The 5fδ level of NH⁷⁺ at R = 8 bohr

An electron in ℝ³ has H = −½Δ − 7/r_A − 1/r_B in atomic units, with A and B fixed 8 apart. In ξ = (r_A+r_B)/8 and η = (r_B−r_A)/8, 5fδ has axial angular momentum m = 2, one node in ξ and one node in η. We enclose the 5fδ eigenvalue E.

Bounds are rounded outwards (lower ones down, upper ones up). Gaps and percentages come from the printed numbers, unless stated otherwise.

At R = 0 the level is the 5f state of charge 8, at −32/25. 4dδ and 5fδ never cross, so at large R they end at −49/32 (n = 4 on A) and −49/50 (n = 5 on A), 5fδ with parabolic numbers n₁ = 1, n₂ = 1. The multipole series −49/50 − 1/R + 300/(49R³) estimates −1.0930, without proof.

With E = −(1/32)p², 2r_Ar_B(H−E) splits into
X = −∂(ξ²−1)∂ + 4/(ξ²−1) + p²(ξ²−1) − 64ξ on ξ > 1 and Y = −∂(1−η²)∂ + 4/(1−η²) + p²(1−η²) − 48η on |η| < 1.
Let α be X's second eigenvalue, and β Y's second. Both grow with p, and they cancel at the p of 5fδ. So any p and λ with α ≥ λ ≥ −β prove E ≥ −(1/32)p², and the reverse inequalities prove the reverse.

For a lower bound take p = 5.95 and λ = −20.6, and put ν = 64/2p = 640/119 and x = 11.9(ξ−1). Expand in Laguerre functions, f = x e^(−x/2) Σ cₖLₖ⁽²⁾(x), whose squared norms go as the binomials C(k+2,2). X is the diagonal 23.8(k+3/2) − ν(ν−1) − 64, plus D†D with D = x d/dx + x/2 − 521/119, minus 23.8/(x+23.8). D†D is a sum of squares that link neighbouring k. The last term is −1 plus more squares, since f²x/(x+23.8) is the minimum of (f−d)² + xd²/23.8 over a second series d with coefficients dₖ. Dropping the squares that reach k ≥ 3 can only lower X + 20.6. It leaves a diagonal tail ≥ 39.1 and this form, exact in the proof and rounded here:
−32.25c₀² − 25.34c₁² + 92.12c₂² + (3.378c₀ + 3c₁)² + 3(2.378c₁ + 4c₂)² + (c₀ − d₀)² + 3(c₁ − d₁)² + 6(c₂ − d₂)² + 0.1261(d₀ − d₁)² + 0.5042(d₁ − d₂)².
Gaussian elimination, here and below on the exact form, gives the pivots 1.13 (d₀), −20.7 (c₀), 3.62 (d₁), 6.00 (c₁), 6.40 (d₂), 8.01 (c₂). Each negative one counts an eigenvalue under λ, and with one negative pivot, α ≥ −20.6.

On series Σ (2l+1)uₗPₗ⁽²⁾(η) of associated Legendre functions, Y − 20.6 has the form Σ C(l+2,4)[(2l+1)(l²+l−68.6)uₗ² + 48(l+3)(uₗ−uₗ₊₁)² + 35.4025(l+3)(l+4)(uₗ−uₗ₊₂)²/(2l+3)]. Dropping the squares that reach l ≥ 11 leaves a tail ≥ 63.4 and this symmetric 9×9 band matrix:
l | diagonal | to l+1 | to l+2 | pivot
2 | 78.73 | −240 | −151.7 | 78.7
3 | 525.1 | −1440 | −826.1 | −207
4 | 2774 | −5040 | −2703 | 20002
5 | 11308 | −13440 | −6863 | 14281
6 | 37047 | −30240 | −14869 | 24677
7 | 102632 | −60480 | −28863 | 45253
8 | 250017 | −110880 | −51650 | 90685
9 | 464001 | −190080 | – | 150830
10 | 672083 | – | – | 110928
With one negative pivot, β ≥ 20.6 and E ≥ −(1/32)(5.95)² ≥ −1.107.

For an upper bound keep every square, but set the coefficients with k ≥ 3 or l ≥ 11 to zero, which can only raise α and β. At p = 5.9, λ = −21 and ν = 320/59, X + 21 gives
−32.59c₀² − 26.98c₁² + 87.64c₂² + (3.424c₀ + 3c₁)² + 3(2.424c₁ + 4c₂)² + 6(1.424c₂)² + (c₀ − d₀)² + 3(c₁ − d₁)² + 6(c₂ − d₂)² + 0.1271(d₀ − d₁)² + 0.5085(d₁ − d₂)² + 1.271d₂²,
with pivots 1.13 (d₀), −20.8 (c₀), 3.62 (d₁), 5.15 (c₁), 7.67 (d₂), −12.2 (c₂), so α < −21. Y − 21 gives Σ C(l+2,4)[(2l+1)(l²+l−69)uₗ² + 48(l+3)(uₗ−uₗ₊₁)² + 34.81(l+3)(l+4)(uₗ−uₗ₊₂)²/(2l+3)]:
l | diagonal | to l+1 | to l+2 | pivot
2 | 74.19 | −240 | −149.2 | 74.2
3 | 497.2 | −1440 | −812.2 | −279
4 | 2672 | −5040 | −2658 | 15612
5 | 11025 | −13440 | −6748 | 13368
6 | 36388 | −30240 | −14620 | 22613
7 | 101278 | −60480 | −28380 | 37408
8 | 247476 | −110880 | −50786 | 47656
9 | 546345 | −190080 | – | −117093
10 | 1.112×10⁶ | – | – | 2.27×10⁶
With 2 negative pivots, β < 21 and E < −1.087.

Keeping N Laguerre and L Legendre terms, and tuning p, gives these bounds on E. The spreads are the distances between the two bounds on α, and on β, at the true p.
N | L | α spread | β spread | lower | upper | gap/(−E) | time
0 | 0 | – | – | −3.58 | none | – | 6 ms
3 | 3 | 0.1 | 62 | −2.47 | −0.79 | 153% | 7 ms
3 | 5 | 0.1 | 19 | −1.46 | −0.99 | 43% | 9 ms
3 | 7 | 0.1 | 7 | −1.23 | −1.08 | 14% | 7 ms
3 | 9 | 0.1 | 0.4 | −1.1030 | −1.0945 | 0.78% | 8 ms
4 | 11 | 0.0001 | 0.005 | −1.095809 | −1.095713 | 0.0088% | 9 ms
4 | 13 | 0.0001 | 4×10⁻⁵ | −1.0957236 | −1.0957209 | 0.00025% | 9 ms
5 | 15 | 1×10⁻⁷ | 1×10⁻⁷ | −1.0957215241 | −1.0957215195 | 4.2×10⁻⁷% | 9 ms
The first row, with no squares, solves 10p + 32/p − 1024/p² = 101. With long cuts but one whole group of squares omitted, the bound is −1.90 without 48(1−η) (73% too low), −1.76 without p²(1−η²) (61% too low), −1.23 without D†D (12% too low) and −1.0987 without the differences of the dₖ (0.27% too low). The estimate −1.0930 was 0.25% too high.

Uncertified, the eigenfunctions of X and Y for 5fδ have ⟨ξ⟩ = 1.468, ⟨ξ²⟩ = 2.268, ⟨η⟩ = 0.608 and ⟨η²⟩ = 0.429. So ⟨1/r_A⟩ = (1/4)(1.468 + 0.608)/(2.268 − 0.429) = 0.282, ⟨1/r_B⟩ = (1/4)(1.468 − 0.608)/(2.268 − 0.429) = 0.117. Their unrounded values give ⟨−½Δ⟩ = 0.996 and, by the virial theorem, dE/dR = 0.013.

Stretching NH⁷⁺ in 5fδ, cuts that reach a gap of 0.01% before rounding give:
R | p | N | L | E
4 | 3.1 | 4 | 9 | [−1.1767, −1.1766]
8 | 5.9 | 4 | 11 | [−1.0959, −1.0957]
12 | 8.7 | 4 | 14 | [−1.0604, −1.0602]
20 | 14 | 4 | 17 | [−1.0294, −1.0292]
30 | 21 | 4 | 21 | [−1.0132, −1.0131]
60 | 42 | 3 | 30 | [−0.99669, −0.99662]